Local energies for the Bose–Hubbard model on a wheel with five spokes

The bonds ⟨ij⟩ are 1–2, 1–5, 1–6, 2–3, 2–6, 3–4, 3–6, 4–5, 4–6, 5–6. N bosons have H = −Σ t(bᵢ†bⱼ + bⱼ†bᵢ) + Σ U nᵢ(nᵢ − 1)/2. Enclose the lowest eigenvalue E₀ for
  (a) N = 3; t = 2; U = −1 on site 6 and 8 elsewhere
  (b) N = 3; t = 3 on 1–2, 1–5, 2–3, 3–4, 4–5 and 2 elsewhere; U = 8 on site 6 and 4 elsewhere

Bounds are rounded outwards (lower ones down, upper ones up). Percentages come from the rounded numbers as printed.

(a) Use the symmetric wavefunction ψ of the N positions, labelled by the sites' occupations. A hop from a site with n bosons then carries a factor n. No off-diagonal element is positive, so by Perron–Frobenius some ground state is nonnegative and has every symmetry. Up to the site permutations (1 2 3 4 5) and (1 2)(3 5), the amplitudes (with their weights) are ψ₁ on 300000 (5), ψ₂ on 210000 (30), ψ₃ on 201000 (30), ψ₄ on 200001 (15), ψ₅ on 111000 (30), ψ₆ on 110100 (30), ψ₇ on 110001 (30), ψ₈ on 101001 (30), ψ₉ on 100002 (15), ψ₁₀ on 000003 (1). The weight w counts the configurations that share an amplitude, times N!/Π nᵢ!. H is symmetric for the squared norm Σ wψ², and ⟨H⟩ = Σ wψ(Hψ)/Σ wψ². On the amplitudes, H acts as
  (Hψ)₁ = 24ψ₁ − 12ψ₂ − 6ψ₄
  (Hψ)₂ = −2ψ₁ + 4ψ₂ − 2ψ₃ − 2ψ₄ − 4ψ₅ − 4ψ₇
  (Hψ)₃ = −2ψ₂ + 6ψ₃ − 2ψ₄ − 4ψ₅ − 4ψ₆ − 4ψ₈
  (Hψ)₄ = −2ψ₁ − 4ψ₂ − 4ψ₃ + 8ψ₄ − 8ψ₇ − 4ψ₉
  (Hψ)₅ = −4ψ₂ − 4ψ₃ − 4ψ₆ − 4ψ₇ − 2ψ₈
  (Hψ)₆ = −4ψ₃ − 4ψ₅ − 4ψ₆ − 2ψ₇ − 4ψ₈
  (Hψ)₇ = −4ψ₂ − 4ψ₄ − 4ψ₅ − 2ψ₆ − 4ψ₈ − 4ψ₉
  (Hψ)₈ = −4ψ₃ − 2ψ₅ − 4ψ₆ − 4ψ₇ − 4ψ₈ − 4ψ₉
  (Hψ)₉ = −4ψ₄ − 8ψ₇ − 8ψ₈ − 5ψ₉ − 2ψ₁₀
  (Hψ)₁₀ = −30ψ₉ − 3ψ₁₀
The row sums are 6, −10, −10, −14, −18, −18, −22, −22, −27, −33, so E₀ ≥ −33 (Gershgorin).

For any positive ψ, the lowest level is a weighted average of the entry-by-entry ratios Hψ/ψ, as the overlap of ψ with that nonnegative ground state shows. So the least ratio is a lower bound (Barta), while ⟨H⟩ is an upper bound. ψ = (1, 2, 2, 2, 2, 2, 3, 3, 4, 6) gives Hψ = (−12, −22, −24, −42, −42, −42, −56, −60, −88, −138), with ratios of about −12, −11, −12, −21, −21, −21, −18.67, −20, −22, −23. The least gives E₀ ≥ −23, and ⟨H⟩ = (−60 − 1320 − 1440 − 1260 − 2520 − 2520 − 5040 − 5400 − 5280 − 828)/(5 + 120 + 120 + 60 + 120 + 120 + 270 + 270 + 240 + 36) ≤ −18.8596.

ψ = (2, 3, 3, 5, 4, 4, 6, 6, 10, 17) gives Hψ = (−18, −48, −54, −76, −76, −80, −120, −124, −200, −351), with ratios of about −9, −16, −18, −15.2, −19, −20, −20, −20.67, −20, −20.65. The least gives E₀ ≥ −62/3 ≥ −20.6667, and ⟨H⟩ = (−180 − 4320 − 4860 − 5700 − 9120 − 9600 − 21600 − 22320 − 30000 − 5967)/(20 + 270 + 270 + 375 + 480 + 480 + 1080 + 1080 + 1500 + 289) ≤ −19.4502.

Hence −20.6667 ≤ E₀ ≤ −19.4502, a gap of 7.4% of the trial energy's depth below the best unsymmetrized configuration (at −3). Numerically (uncertified) E₀ ≈ −19.5913, so the lower bound has 88% of the slack.

(b) Now
  (Hψ)₁ = 12ψ₁ − 18ψ₂ − 6ψ₄
  (Hψ)₂ = −3ψ₁ − 2ψ₂ − 3ψ₃ − 2ψ₄ − 6ψ₅ − 4ψ₇
  (Hψ)₃ = −3ψ₂ + ψ₃ − 2ψ₄ − 6ψ₅ − 6ψ₆ − 4ψ₈
  (Hψ)₄ = −2ψ₁ − 4ψ₂ − 4ψ₃ + 4ψ₄ − 12ψ₇ − 4ψ₉
  (Hψ)₅ = −6ψ₂ − 6ψ₃ − 6ψ₆ − 4ψ₇ − 2ψ₈
  (Hψ)₆ = −6ψ₃ − 6ψ₅ − 6ψ₆ − 2ψ₇ − 4ψ₈
  (Hψ)₇ = −4ψ₂ − 6ψ₄ − 4ψ₅ − 2ψ₆ − 6ψ₈ − 4ψ₉
  (Hψ)₈ = −4ψ₃ − 2ψ₅ − 4ψ₆ − 6ψ₇ − 6ψ₈ − 4ψ₉
  (Hψ)₉ = −4ψ₄ − 8ψ₇ − 8ψ₈ + 2ψ₉ − 2ψ₁₀
  (Hψ)₁₀ = −30ψ₉ + 24ψ₁₀
The row sums are −12, −20, −20, −22, −24, −24, −26, −26, −20, −6, so E₀ ≥ −26.

ψ = (3, 4, 4, 4, 5, 5, 5, 5, 4, 3) gives Hψ = (−60, −87, −96, −98, −108, −114, −116, −122, −94, −48), with ratios −20, −21.75, −24, −24.5, −21.6, −22.8, −23.2, −24.4, −23.5, −16. The least gives E₀ ≥ −49/2 = −24.5, and ⟨H⟩ = (−900 − 10440 − 11520 − 5880 − 16200 − 17100 − 17400 − 18300 − 5640 − 144)/(45 + 480 + 480 + 240 + 750 + 750 + 750 + 750 + 240 + 9) ≤ −23.0360.

ψ = (10, 14, 15, 16, 17, 18, 19, 20, 16, 11) gives Hψ = (−228, −313, −349, −364, −398, −418, −440, −464, −366, −216), with ratios of about −22.8, −22.36, −23.27, −22.75, −23.41, −23.22, −23.16, −23.2, −22.875, −19.64. The least gives E₀ ≥ −398/17 ≥ −23.4118, and ⟨H⟩ = (−11400 − 131460 − 157050 − 87360 − 202980 − 225720 − 250800 − 278400 − 87840 − 2376)/(500 + 5880 + 6750 + 3840 + 8670 + 9720 + 10830 + 12000 + 3840 + 121) ≤ −23.0951.

Hence −23.4118 ≤ E₀ ≤ −23.0951, a gap of 1.4% of the trial energy's depth below the best unsymmetrized configuration (at 0). Numerically E₀ ≈ −23.1003, so the lower bound has 98% of the slack.